Making a bootstrap see the offset charge of a circuit of four Josephson junctions on three islands

Superconducting islands 1, 2 and 3 and the ground, 0, are joined by the junctions 1–0, 1–2, 1–3 and 2–0. A junction of the default area, 1, has capacitance C and Josephson energy 0.5, in units of e²/2C. A further capacitance 2C joins each of 1–0, 2–0 and 3–0. H = 4(n − g)ᵀc⁻¹(n − g) + V, where c is the capacitance matrix in units of C, nⱼ = −i ∂/∂φⱼ counts Cooper pairs, with no cut-off, the offset charges are g = (0.25, 0.5, 0.5), and
  V = −0.5 cos φ₁ − 0.5 cos φ₂ − 0.5 cos(φ₁ − φ₃) − 0.5 cos(φ₁ − φ₂).
Bound the ground energy E₀.

Bounds, including those on the charging energy, ε and the shift, are rounded outwards (lower ones down, upper ones up). Gaps and percentages come from the printed numbers.

Here c = [5, −1, −1; −1, 4, 0; −1, 0, 3], so the charging energy at g = 0 is (48n₁² + 24n₁n₂ + 32n₁n₃ + 56n₂² + 8n₂n₃ + 76n₃²)/53. With the offsets it is (48n₁² + 24n₁n₂ + 32n₁n₃ + 56n₂² + 8n₂n₃ + 76n₃² − 52n₁ − 66n₂ − 88n₃ + 45)/53. With uⱼ = exp(iφⱼ), n − g has the same commutators as n, so squares alone can't prove more than the ground energy at g = 0. But charges are integers, which makes each of these products P nonnegative:
  n₁(n₁ − 1), n₂(n₂ − 1), n₃(n₃ − 1), (n₁ + n₂)(n₁ + n₂ − 1), (n₁ + n₃)(n₁ + n₃ − 1), (n₂ + n₃ − 1)(n₂ + n₃ − 2), (n₁ − n₃)(n₁ − n₃ + 1), (n₁ − n₂)(n₁ − n₂ + 1), (n₂ − n₃)(n₂ − n₃ − 1), (n₁ + n₂ + n₃ − 1)(n₁ + n₂ + n₃ − 2)

Subtracting
  0.4n₂(n₂ − 1) + n₃(n₃ − 1)
leaves the charging energy (240n₁² + 120n₁n₂ + 160n₁n₃ + 174n₂² + 40n₂n₃ + 115n₃² − 260n₁ − 224n₂ − 175n₃ + 225)/265, which is at least 0.35 for all real n. Its offset can only raise the energy, so E₀ ≥ 0.35 + min ε, where ε is the local energy of any exp F under (240n₁² + 120n₁n₂ + 160n₁n₃ + 174n₂² + 40n₂n₃ + 115n₃²)/265 + V. Take
  F = 0.3 cos φ₁ + 0.5 cos φ₂ + 0.34 cos(φ₁ − φ₃) + 0.27 cos(φ₁ − φ₂)
  ∂₁F = −0.3 sin φ₁ − 0.34 sin(φ₁ − φ₃) − 0.27 sin(φ₁ − φ₂)
  ∂₂F = −0.5 sin φ₂ + 0.27 sin(φ₁ − φ₂)
  ∂₃F = 0.34 sin(φ₁ − φ₃)
  ε = (−545373 − 758900 cos φ₁ − 600800 cos φ₂ − 163200 cos φ₃ + 108000 cos 2φ₁ + 90000 cos(φ₁ + φ₂) − 662000 cos(φ₁ − φ₃) − 621200 cos(φ₁ − φ₂) + 217500 cos 2φ₂ − 110160 cos(φ₂ − φ₃) + 163200 cos(2φ₁ − φ₃) + 145800 cos(2φ₁ − φ₂) + 68000 cos(φ₁ + φ₂ − φ₃) − 68000 cos(φ₁ − φ₂ − φ₃) + 153900 cos(φ₁ − 2φ₂) + 112710 cos(2φ₁ − 2φ₃) + 110160 cos(2φ₁ − φ₂ − φ₃) + 107163 cos(2φ₁ − 2φ₂))/2650000
A sum of squares proves ε ≥ −0.97, so E₀ ≥ −0.62. On the charge states (0, 0, 0), (0, 0, 1), (0, 1, 0), (0, 1, 1), (1, 0, 0), (1, 1, 0),
  H = [45/53, 0, −0.25, 0, −0.25, 0; 0, 33/53, 0, −0.25, −0.25, 0; −0.25, 0, 35/53, 0, −0.25, −0.25; 0, −0.25, 0, 31/53, 0, −0.25; −0.25, −0.25, −0.25, 0, 41/53, −0.25; 0, 0, −0.25, −0.25, −0.25, 55/53],
and the vector (0.6, 0.72, 0.92, 0.64, 1, 0.65) gives E₀ ≤ 0.06.

Level L imposes ⟨O†O⟩ ≥ 0 on products of up to L of V's exponentials, or up to L − 1 and one charge, and ⟨O†PO⟩ ≥ 0 on products of up to L − 1. The duals are checked exactly. The gap is the distance to the best upper bound, relative to the shift E₀(g) − E₀(0) ≈ 0.233.

L | free moments | lower bound without P | with P | gap | seconds
1 | 38 | −0.69 | −0.53 | 1.2 | 0.05
2 | 340 | −0.4949 | −0.2715 | 0.12 | 7

A trial state with all |nⱼ| ≤ 9 gives E₀ ≤ −0.243. At g = 0, the last bound without P and a similar trial state put E₀(0) in [−0.4949, −0.4763], so the shift lies in [0.2048, 0.2519]. At level 2 the heaviest term with P is about 0.98 O†PO, with P = n₃(n₃ − 1) and O ≈ 1 − 0.1u₁u₃⁻¹ − 0.1u₁⁻¹u₃, rounded to tenths and without any smaller terms.

kept at level 2 (selected cases) | lower bound | part of the full gain
no P | −0.4949 | 0%
only ⟨P⟩ ≥ 0 | −0.3535 | 63.3%
only single islands' P | −0.2731 | 99.3%
only P = n₁(n₁ − 1) | −0.4848 | 4.5%
only P = n₂(n₂ − 1) | −0.4450 | 22.3%
only P = n₃(n₃ − 1) | −0.3227 | 77.1%
only P = (n₁ + n₂)(n₁ + n₂ − 1) | −0.4906 | 1.9%
only P = (n₁ + n₃)(n₁ + n₃ − 1) | −0.4844 | 4.7%
only P = (n₂ + n₃ − 1)(n₂ + n₃ − 2) | −0.4949 | 0%
only P = (n₁ + n₂ + n₃ − 1)(n₁ + n₂ + n₃ − 2) | −0.4900 | 2.2%
everything | −0.2715 | 100%

The last optimum without P has ⟨n⟩ = g, and its least ⟨P⟩ is ⟨n₃(n₃ − 1)⟩ = −0.20, which no integer charge allows.

As the first offset varies:

g₁ | E₀, from level 2 and a trial state
0 | [−0.269, −0.242]
0.1 | [−0.270, −0.243]
0.2 | [−0.272, −0.243]
0.3 | [−0.272, −0.243]
0.4 | [−0.270, −0.243]